A rank-one comparison for the transverse-field Ising model on a graph of six sites and nine bonds

Each site has a spin ½ with Pauli matrices X, Y, Z, and a string is a product of these. Enclose the lowest eigenvalue E₀ of
  (a) H = −2Z₁Z₂ − Z₁Z₃ − Z₂Z₄ − Z₂Z₅ − 2Z₂Z₆ − 2Z₃Z₄ − 2Z₃Z₅ − Z₃Z₆ − 2Z₅Z₆ − 2X₁ − 2X₂ − 2X₃ − 2X₄ − 2X₅ − 2X₆
  (b) H = 2Z₁Z₂ + 2Z₁Z₃ + 2Z₂Z₄ − Z₂Z₅ − Z₂Z₆ + 2Z₃Z₄ − Z₃Z₅ − Z₃Z₆ + Z₅Z₆ − 3X₁ − 3X₂ − 3X₃ − 3X₄ − 3X₅ − 3X₆

Bounds, including intermediate ones, are rounded outwards (lower ones down, upper ones up). Percentages come from the rounded numbers as printed.

(a) Write H = T + V, with T the field. Flipping all spins changes neither. In the Z basis and in binary order from all up, with the first spin kept up, V = −14, −4, −4, −2, −8, 2, 2, 4, −2, 4, 0, −2, −4, 2, −2, −4, −2, 0, 4, −2, 0, 2, 6, 0, 10, 8, 8, −2, 4, 2, 2, −8. Adding the two minima gives E₀ ≥ −12 − 14 = −26.

By Perron–Frobenius the ground state is even under that flip, and an even excitation of T's ground state φ reverses at least two X's. In the even sector, T's lowest level is −12 and its next is Δ = 2(2 + 2) = 8 higher, so there T ≥ −4 − 8|φ⟩⟨φ|. With D = V + 14.58, this gives H + 18.58 ≥ D − Δ|φ⟩⟨φ|. As D is positive, the right side is nonnegative just when ⟨φ|D⁻¹|φ⟩ ≤ 1/Δ, and φ weights all configurations equally. Counting equal values of V together, 32⟨φ|D⁻¹|φ⟩ is
  1/0.58 + 2/6.58 + 4/10.58 + 7/12.58 + 4/14.58 + 6/16.58 + 4/18.58 + 1/20.58 + 2/22.58 + 1/24.58 ≤ 3.9920 ≤ 32/8,
which proves E₀ ≥ −18.58.

For an upper bound, take these blocks side by side (unnormalized, with Z = 1 on ↑):
  |↑⟩ + 3|↓⟩ on site 1, with ⟨X₁⟩ = 3/5, ⟨Z₁⟩ = −4/5
  |↑⟩ + 5|↓⟩ on site 2, with ⟨X₂⟩ = 5/13, ⟨Z₂⟩ = −12/13
  |↑⟩ + 5|↓⟩ on site 3, with ⟨X₃⟩ = 5/13, ⟨Z₃⟩ = −12/13
  |↑⟩ + 3|↓⟩ on site 4, with ⟨X₄⟩ = 3/5, ⟨Z₄⟩ = −4/5
  |↑⟩ + 5|↓⟩ on site 5, with ⟨X₅⟩ = 5/13, ⟨Z₅⟩ = −12/13
  |↑⟩ + 5|↓⟩ on site 6, with ⟨X₆⟩ = 5/13, ⟨Z₆⟩ = −12/13
A term's mean is the product of its parts' means in the blocks. This gives ⟨H⟩ = −2·(−4/5)·(−12/13) − (−4/5)·(−12/13) − (−12/13)·(−4/5) − (−12/13)·(−12/13) − 2·(−12/13)·(−12/13) − 2·(−12/13)·(−4/5) − 2·(−12/13)·(−12/13) − (−12/13)·(−12/13) − 2·(−12/13)·(−12/13) − 2·(3/5) − 2·(5/13) − 2·(5/13) − 2·(3/5) − 2·(5/13) − 2·(5/13) ≤ −16.7242.

Hence −18.58 ≤ E₀ ≤ −16.7242, a gap of 39% of the trial energy's depth below the lowest level of the field alone (at −12). Numerically (uncertified) E₀ ≈ −16.9143, so the lower bound has 90% of the slack.

(b) Now V = 5, 7, 7, 13, −3, −1, −1, 5, 1, −1, −1, 1, 1, −1, −1, 1, 1, −1, −1, 1, 1, −1, −1, 1, −3, −9, −9, −11, 5, −1, −1, −3. Adding the two minima gives E₀ ≥ −18 − 11 = −29.

In the even sector, T's lowest level is −18 and its next is Δ = 2(3 + 3) = 12 higher, so there T ≥ −6 − 12|φ⟩⟨φ|. With D = V + 14.27, this gives H + 20.27 ≥ D − Δ|φ⟩⟨φ|. Then 32⟨φ|D⁻¹|φ⟩ is
  1/3.27 + 2/5.27 + 3/11.27 + 12/13.27 + 8/15.27 + 3/19.27 + 2/21.27 + 1/27.27 ≤ 2.6661 ≤ 32/12,
which proves E₀ ≥ −20.27.

For an upper bound, start from the state with X₁ = X₂ = X₃ = X₄ = X₅ = X₆ = 1. With c = cos θ and s = sin θ, U = exp(iθG/2) has U†PU = cP + i·sPG if P anticommutes with G. Apply U in turn for
  G = Y₂Z₄, c₁ = 24/25, s₁ = −7/25
  G = Y₁Z₂, c₂ = 24/25, s₂ = −7/25
  G = Z₁Y₃, c₃ = 12/13, s₃ = −5/13
  G = Z₃Y₄, c₄ = 24/25, s₄ = −7/25
Only products of the fixed strings have nonzero means in the starting state, so ⟨Z₁Z₂⟩ = s₂ = −7/25, ⟨Z₁Z₃⟩ = s₃ = −5/13, ⟨Z₂Z₄⟩ = s₁c₄ + c₁s₂s₃s₄ = −12096/40625, ⟨Z₂Z₅⟩ = ⟨Z₂Z₆⟩ = ⟨Z₃Z₅⟩ = ⟨Z₃Z₆⟩ = ⟨Z₅Z₆⟩ = 0, ⟨Z₃Z₄⟩ = s₁s₂s₃c₄ + c₁s₄ = −12096/40625, ⟨X₁⟩ = c₂c₃ = 288/325, ⟨X₂⟩ = c₁c₂ = 576/625, ⟨X₃⟩ = c₃c₄ = 288/325, ⟨X₄⟩ = c₁c₄ − s₁s₂s₃s₄ = 37097/40625, ⟨X₅⟩ = ⟨X₆⟩ = 1. This gives ⟨H⟩ = 2·(−7/25) + 2·(−5/13) + 2·(−12096/40625) + 2·(−12096/40625) − 3·(288/325) − 3·(576/625) − 3·(288/325) − 3·(37097/40625) − 3 − 3 ≤ −19.3414.

Hence −20.27 ≤ E₀ ≤ −19.3414, a gap of 69% of the trial energy's depth below the lowest level of the field alone (at −18). Numerically E₀ ≈ −20.0509, so the upper bound has 76% of the slack.